BHe⁶⁺ at a bond length of 2, 3sσ state: a lower bound for an excited state, by cutting at its nodes

An electron moves around two fixed nuclei on the z axis: A, of charge 5, at z = −1, and B, of charge 2, at z = 1. The boron nucleus is A, not B. The electron's distances are a from A and b from B. In atomic units, without the constant Coulomb energy between A and B,
  H = −∇²/2 + V, with V = −5/a − 2/b.
Use the prolate spheroidal coordinates λ = (a + b)/2 and μ = (a − b)/2, and let p = λ² − μ², so that λ ≥ 1, −1 ≤ μ ≤ 1 and V = 3μ/p − 7λ/p. The eigenfunctions with angular momentum 0 about the axis can be taken to be a function of λ times a function of μ. E is the energy of the one with two nodes in λ and no nodes in μ, named here by its united-atom limit. Numerically, E ≈ −1.92172 (computed). The task is to prove E ≥ −1.924 without a basis set.

On functions of λ and μ, 2p(H + 1.924) acts as the sum of
  L = −(λ² − 1)∂²/∂λ² − 2λ∂/∂λ + 3.848λ² − 14λ and
  M = −(1 − μ²)∂²/∂μ² + 2μ∂/∂μ + 6μ − 3.848μ².
Let F be L's eigenvalue with two nodes, and G be M's with no nodes. If −1.924 is replaced by a higher energy, F + G falls, because p > 0, and it vanishes at E. So the claim is that F + G ≥ 0. Numerically F ≈ 5.4582 and G ≈ −5.4363, so the two lower bounds can afford to lose 0.0219 between them.

To bound an eigenvalue with n nodes, cut the range at any n points. Vanishing there is n conditions, so by the min–max principle the eigenvalue is at least the lowest of the pieces' own lowest eigenvalues, for functions that vanish at the cuts. Nothing is lost if the cuts are at the true nodes. By Barta's inequality, a piece's lowest eigenvalue is at least the infimum of w = Lφ/φ, or Mφ/φ, for any smooth φ that is positive inside it. Take φ to be exp(−S) times a factor that vanishes at the cuts, with separate coefficients in S on each piece. Each round works on one variable, and first tries moving its cuts, if any are free to move. If there are none, or that wins back too little of the loss, it adds a term instead. The terms to try are drawn at random from a short list, with some constants sized from the computed mean of λ on its outermost piece. They are judged by the total over the pieces, since moving the cuts can share out a gain. Optimized values are only computed. The losses come from the printed numbers, as does the final percentage, which is rounded up.

A hydrogen-like 3s orbital with this energy has its radial nodes at r ≈ 0.323 and 1.21. At that distance from the axis in the midplane, λ = √(1 + r²), so first cut at λ = 1.1 and 1.6. With only λ in S, some piece has no bound (computed), so include ln(λ) too.
On 1 ≤ λ ≤ 1.1, with φ = (1.1 − λ) exp(−αλ − β ln(λ)),
  w = −β(λ² − 1)/λ² + 2β + (2α − 14)λ + 3.848λ² − 2β(λ² − 1)/(λ(1.1 − λ)) − 2α(λ² − 1)/(1.1 − λ) + 2λ/(1.1 − λ) − (β/λ + α)²(λ² − 1).
The best choice is α ≈ 8.82 and β ≈ −4.04, for which inf w ≈ 19.4.
On 1.1 ≤ λ ≤ 1.6, with φ = (1.6 − λ)(λ − 1.1) exp(−αλ − β ln(λ)),
  w = −β(λ² − 1)/λ² + 2β + (2α − 14)λ + 3.848λ² + 2β(2.7 − 2λ)(λ² − 1)/(λ(1.6 − λ)(λ − 1.1)) − (2 + 5.4λ − 6λ²)/((1.6 − λ)(λ − 1.1)) + 2α(2.7 − 2λ)(λ² − 1)/((1.6 − λ)(λ − 1.1)) − (β/λ + α)²(λ² − 1).
The best choice is α ≈ 1.54 and β ≈ 1.87, for which inf w ≈ 14.4.
On λ ≥ 1.6, with φ = (λ − 1.6) exp(−αλ − β ln(λ)),
  w = −β(λ² − 1)/λ² + 2β + (2α − 14)λ + 3.848λ² + 2β(λ² − 1)/(λ(λ − 1.6)) + 2α(λ² − 1)/(λ − 1.6) − 2λ/(λ − 1.6) − (β/λ + α)²(λ² − 1).
The best choice is α ≈ 1.94 and β ≈ −1.33, for which inf w ≈ −2.3.

μ needs no cut.
On −1 ≤ μ ≤ 1, with φ = exp(−αμ),
  w = −α²(1 − μ²) + (6 − 2α)μ − 3.848μ².
The best choice is α ≈ 2.20, for which inf w ≈ −5.485.

Round 1. The bounds lose 7.8 on F and 0.049 on G, so work on F. The lowest piece is λ ≥ 1.6. A piece's level rises as it shrinks, so adjust the cuts numerically, towards equal bounds. Rounded, the new cuts are at λ = 1.197 and 2.097, and inf w on the pieces is 5.06, 5.07 and 5.05.

Round 2. The bounds lose 0.41 on F and 0.049 on G, so work on F. An attempt to move the cuts gains little. The piece whose bound is furthest below its own computed level is λ ≥ 2.097, where the best S is about 1.9616λ − 2.06 ln(λ), for which w is 23.66, 6.91, 5.07, 7.62 and 14.08 at λ = 2.2, 2.5, 3.1, 4.7 and 7.9. Try another term in S:
  term | inf w on each piece
  ln(1 + λ) | 5.08, 5.08, 5.89
  1/λ | 5.08, 5.08, 5.92
  1/(1 + λ) | 5.08, 5.08, 5.83
  ln(5 + λ) | 5.08, 5.08, 5.86
  1/(5 + λ) | 5.08, 5.08, 5.89
Keep 1/λ, which has the highest total, so that S = αλ + β ln(λ) + γ/λ.

Round 3. The bounds lose 0.38 on F and 0.049 on G, so work on F. The lowest piece is 1 ≤ λ ≤ 1.197. A piece's level rises as it shrinks, so adjust the cuts numerically, towards equal bounds. Rounded, the new cuts are at λ = 1.1924 and 2.0712, and inf w on the pieces is 5.432, 5.427 and 5.429.

Round 4. The bounds lose 0.031 on F and 0.049 on G, so work on G. The best S is about 2.2μ, for which w is −5.476, −5.392, −4.840, −4.041 and −2.925 at μ = −0.9, −0.5, 0, 0.4 and 0.8. Try another term in S:
  term | inf w
  μ³ | −5.4550
  ln(2 + μ) | −5.4567
  ln(1 + μ²) | −5.4677
  μ⁴ | −5.4608
Keep μ³, so that S = αμ + βμ³.

Round 5. The bounds lose 0.031 on F and 0.019 on G, so work on F. An attempt to move the cuts gains little. The piece whose bound is furthest below its own computed level is λ ≥ 2.0712, where the best S is about 1.74988λ + 0.14 ln(λ) + 4.8/λ, for which w is 18.834, 5.538, 5.468, 5.717 and 14.200 at λ = 2.1, 2.4, 3.1, 4.7 and 7.8. Try another term in S:
  term | inf w on each piece
  1/(5 + λ) | 5.433, 5.427, 5.482
  ln(5 + λ) | 5.433, 5.427, 5.445
  λ² | 5.433, 5.427, 5.429
  ln(1 + λ) | 5.433, 5.427, 5.460
  λ³ | 5.433, 5.427, 5.429
On the unbounded piece, λ² or λ³ would send w to −∞, so neither is ever used there, and the last entry in such a row is just the old bound.
Keep 1/(5 + λ), which has the highest total, so that S = αλ + β ln(λ) + γ/λ + δ/(5 + λ).

Round 6. The bounds lose 0.031 on F and 0.019 on G, so work on F. The lowest piece is 1.1924 ≤ λ ≤ 2.0712. A piece's level rises as it shrinks, so adjust the cuts numerically, towards equal bounds. Rounded, the new cuts are at λ = 1.19216 and 2.06963, and inf w on the pieces is 5.4522, 5.4519 and 5.4520.

Round 7. The bounds lose 0.0063 on F and 0.019 on G, so work on G. The best S is about 2.2565μ − 0.02μ³, for which w is −5.448, −5.444, −5.092, −4.294 and −3.017 at μ = −0.9, −0.5, 0, 0.4 and 0.8. Try another term in S:
  term | inf w
  ln(2 − μ) | −5.4374
  1/(2 − μ) | −5.4364
  ln(1 + μ²) | −5.4397
Keep 1/(2 − μ), so that S = αμ + βμ³ + γ/(2 − μ).

The bounds are now about 5.4519 and −5.4364, whose sum is safely positive. So it is enough to prove F ≥ 5.444 and G ≥ −5.444. On each piece, try subsets of the terms, and keep the fewest that leave room for rounding. Round their coefficients one at a time, optimizing the rest again. With these rounded coefficients, each piece's inequality is one for a polynomial on an interval, and is proved by Bernstein subdivision:
  1 ≤ λ ≤ 1.19216: φ = (1.19216 − λ) exp(−S) with S = 9.13λ + 1.8 ln(λ) + 300/(5 + λ) gives w ≥ 5.444
  1.19216 ≤ λ ≤ 2.06963: φ = (2.06963 − λ)(λ − 1.19216) exp(−S) with S = 1.927λ − 0.39 ln(λ) − 0.13/λ gives w ≥ 5.444
  λ ≥ 2.06963: φ = (λ − 2.06963) exp(−S) with S = 1.4919λ + 12.252 ln(λ) + 13.5/λ + 180/(5 + λ) gives w ≥ 5.444
  −1 ≤ μ ≤ 1: φ = exp(−S) with S = 2.05μ + 1.4/(2 − μ) gives w ≥ −5.444
Hence F + G ≥ 0, and E ≥ −1.924, which is within 0.12% of the computed E.